Casimir inequalities for a spin-1 Heisenberg strip with four sites and two triangles per cell

Each cell n ∈ ℤ has spins aₙ, bₙ, cₙ and dₙ of length 1 (ħ = 1), and

H = Σₙ [2 (aₙ·bₙ + aₙ·cₙ + bₙ·dₙ + cₙ·dₙ + cₙ·aₙ₊₁) + 3 bₙ·cₙ].

Bound the ground-state energy per cell, e, in exact rationals by adding angular momenta.

Bounds and percentage ranges are rounded outwards (lower ends down, upper ends up), but a fraction's decimal after ≈ is rounded to the nearest. The gap and percentages come from the printed bounds.

Averaged over n, let x = ⟨aₙ·bₙ⟩, y = ⟨aₙ·cₙ⟩, z = ⟨bₙ·cₙ⟩, u = ⟨bₙ·dₙ⟩, v = ⟨cₙ·dₙ⟩ and w = ⟨cₙ·aₙ₊₁⟩, so that e = 2x + 2y + 3z + 2u + 2v + 2w. A block here is two groups of spins, with one coupling inside each and one between them. The pairs in a group of total length A add up to [A(A + 1) − Σs(s + 1)]/2, and groups of lengths A ≥ B have a scalar product in [−B(A + 1), AB]. A block's lowest level is a linear inequality on the means, and a linear program combines these.

Single bonds give x ≥ −2, y ≥ −2, z ≥ −2, u ≥ −2, v ≥ −2 and w ≥ −2, so e ≥ −4 − 4 − 6 − 4 − 4 − 4 = −26.

Blocks of three spins:
- With b₁ + c₁ of length 0, 1 or 2, 2 a₁·(b₁ + c₁) + b₁·c₁ is at least 0 − 2 = −2, −4 − 1 = −5 or −6 + 1 = −5, so 2x + 2y + z ≥ −5 (the last optimum had −10).
- (b₁ + c₁ + d₁)² ≥ 0 puts its three pairs' sum at or above (0 − 3×2)/2, so z + u + v ≥ −3 (was −6).
Then e = (2x + 2y + z) + 2(z + u + v) + 2w ≥ −5 − 6 − 4 = −15. An optimal point is x = −1, y = −1, z = −1, u = −1, v = −1, w = −2.

Blocks of four spins:
- With b₁ + c₁ of length 0, 1 or 2, 2 (a₁ + d₁)·(b₁ + c₁) + 3 b₁·c₁ is at least 0 − 6 = −6, −6 − 3 = −9 or −12 + 3 = −9, so 2x + 2y + 3z + 2u + 2v ≥ −9 (was −11).
Then e = (2x + 2y + 3z + 2u + 2v) + 2w ≥ −9 − 4 = −13. An optimal point is x = −1, y = −1, z = −1, u = −2, v = 1, w = −2. Such blocks of five or six gain nothing in x, y, z, u, v and w alone.

Bring in the uncoupled p = ⟨dₙ·aₙ₊₁⟩, q = ⟨aₙ·dₙ⟩, r = ⟨bₙ·aₙ₊₁⟩ and t = ⟨aₙ·aₙ₊₁⟩, which must cancel in the end:
- With a₁ + b₁ + d₁ + a₂ of length 0, 1, 2, 3 or 4, 3 c₁·(a₁ + b₁ + d₁ + a₂) + a₁·b₁ + a₁·d₁ + a₁·a₂ + b₁·d₁ + b₁·a₂ + d₁·a₂ is at least −4, −9, −10, −10 or −9, so x + 3y + 3z + u + 3v + 3w + p + q + r + t ≥ −10.
- Of the 12 choices of length for a₁ + d₁ + a₂ and b₁ + c₁, 3 (b₁ + c₁)·(a₁ + d₁ + a₂) + a₁·d₁ + a₁·a₂ + d₁·a₂ + 6 b₁·c₁ is least at (0, 0), (2, 1), (3, 1) and (3, 2), the first giving 0 − 3 − 12 = −15, so 3x + 3y + 6z + 3u + 3v + 3w + p + q + 3r + t ≥ −15.
- With a₁ + b₁ of length 0, 1 or 2, −a₂·(a₁ + b₁) + a₁·b₁ is at least 0 − 2 = −2, −1 − 1 = −2 or −2 + 1 = −1, so x − r − t ≥ −2.
- With b₁ + d₁ of length 0, 1 or 2, −a₂·(b₁ + d₁) + b₁·d₁ is at least 0 − 2 = −2, −1 − 1 = −2 or −2 + 1 = −1, so u − p − r ≥ −2.
- a₁·d₁ ≤ 1×1, so q ≤ 1.
Then e = (1/3)(x + 3y + 3z + u + 3v + 3w + p + q + r + t) + (1/3)(3x + 3y + 6z + 3u + 3v + 3w + p + q + 3r + t) + (2/3)(x − r − t) + (2/3)(u − p − r) − (2/3)q ≥ −10/3 − 5 − 4/3 − 4/3 − 2/3 = −35/3 ≈ −11.6667. An optimal point is x = −4/3, y = −5/6, z = 1/3, u = −5/3, v = −5/6, w = −5/3, p = 1/3, q = 1, r = 0, t = 2/3.

All two-group blocks of up to six among seven consecutive spins (ordered a₁, b₁, c₁, d₁, a₂, …), with 24 unknowns, stay at −35/3. The uncoupled p, q, r and t were picked with hindsight, by trying subsets of the means in this program's certificate.

From above, take products of blocks in which two groups at full length are coupled to their least total spin. The projection theorem gives the moments, and a bond between blocks has their product. Periods of 1 and 2 cells were searched.
- Single spins, repeated every cell: point a₁, d₁ up and b₁, c₁ down. Then x = −1, y = −1, z = 1, u = −1, v = −1 and w = −1, so e ≤ −7.
- Pairs, repeated every cell: couple b₁ with d₁ to a singlet, so that ⟨b₁·d₁⟩ = −2; point a₁ up and c₁ down. Then x = 0, y = −1, z = 0, u = −2, v = 0 and w = −1, so e ≤ −8.
- Up to five spins, repeated every two cells: couple a₁ + d₁ (spin 2) with b₁ to total spin 1, pointing up, so that, for example, ⟨a₁·b₁⟩ = −3/2, ⟨aᶻ₁⟩ = 3/4 and ⟨bᶻ₁⟩ = −1/2; couple c₁ + b₂ + c₂ (spin 3) with a₂ + d₂ (spin 2) to total spin 1, pointing down, so that, for example, ⟨c₁·a₂⟩ = −4/3, ⟨cᶻ₁⟩ = −2/3 and ⟨aᶻ₂⟩ = 1/2. Then x = (−3/2 − 4/3)/2 = −17/12, y = (−1/2 − 4/3)/2 = −11/12, z = (1/3 + 1)/2 = 2/3, u = (−3/2 − 4/3)/2 = −17/12, v = (−1/2 − 4/3)/2 = −11/12 and w = (−4/3 − 1/2)/2 = −11/12, so e ≤ −55/6 ≈ −9.1667.

Numerically, locally translation-invariant density matrices on 7 spins certify e ≥ −11.090 (0.4 s for the best cluster tried), and a matrix-product state of bond dimension 32 certifies e ≤ −10.709 (5 s). The gap between the rational bounds −35/3 and −55/6 is 2.50, about 23% of |e| ≈ 10.709. By the numerical bounds, the rational lower bound's own error is 23 to 39% of that gap.

The matrix-product state has x = −0.9831, y = −0.7166, z = −0.2765, u = −1.1497, v = −0.8172, w = −1.2731, p = 0.4250, q = 0.9220, r = 0.2111 and t = 0.3973 (uncertified). Its excess over −35/3, which includes its own error, is the sum of each inequality's slack times its multiplier:

inequality | slack | multiplier | product
x + 3y + 3z + u + 3v + 3w + p + q + r + t ≥ −10 | 0.5724 | 1/3 | 0.1908
3x + 3y + 6z + 3u + 3v + 3w + p + q + 3r + t ≥ −15 | 0.8995 | 1/3 | 0.2998
x − r − t ≥ −2 | 0.4085 | 2/3 | 0.2723
u − p − r ≥ −2 | 0.2142 | 2/3 | 0.1428
q ≤ 1 | 0.0780 | 2/3 | 0.0520

These products, from the rounded means, add up to 0.9577.

With coupling J on the x, y, u, v and w bonds, e = Jx + Jy + 3z + Ju + Jv + Jw. Keep to coupled pairs. Other blocks then matter too, and give x + y + 2z ≥ −4, 2z + u + v ≥ −4, z + w ≥ −3, x + y + 3z + u + v ≥ −6, z + 2u + 2v ≥ −5, x + w ≥ −3, y + w ≥ −3, x + y + w ≥ −4 and z ≤ 1.

J | optimal x, y, z, u, v, w | e ≥
0 to 3/4 | −1, 1, −2, 1, −1, −1 | −6 − J
3/4 to 2 | −1, −1, −1, 0, −1, −2 | −3 − 5J
2 to 6 | −1, −1, 0, −3/2, −1, −2 | −(13/2)J
6 to 12 | −2, −1, 1, −1, −2, −1 | 3 − 7J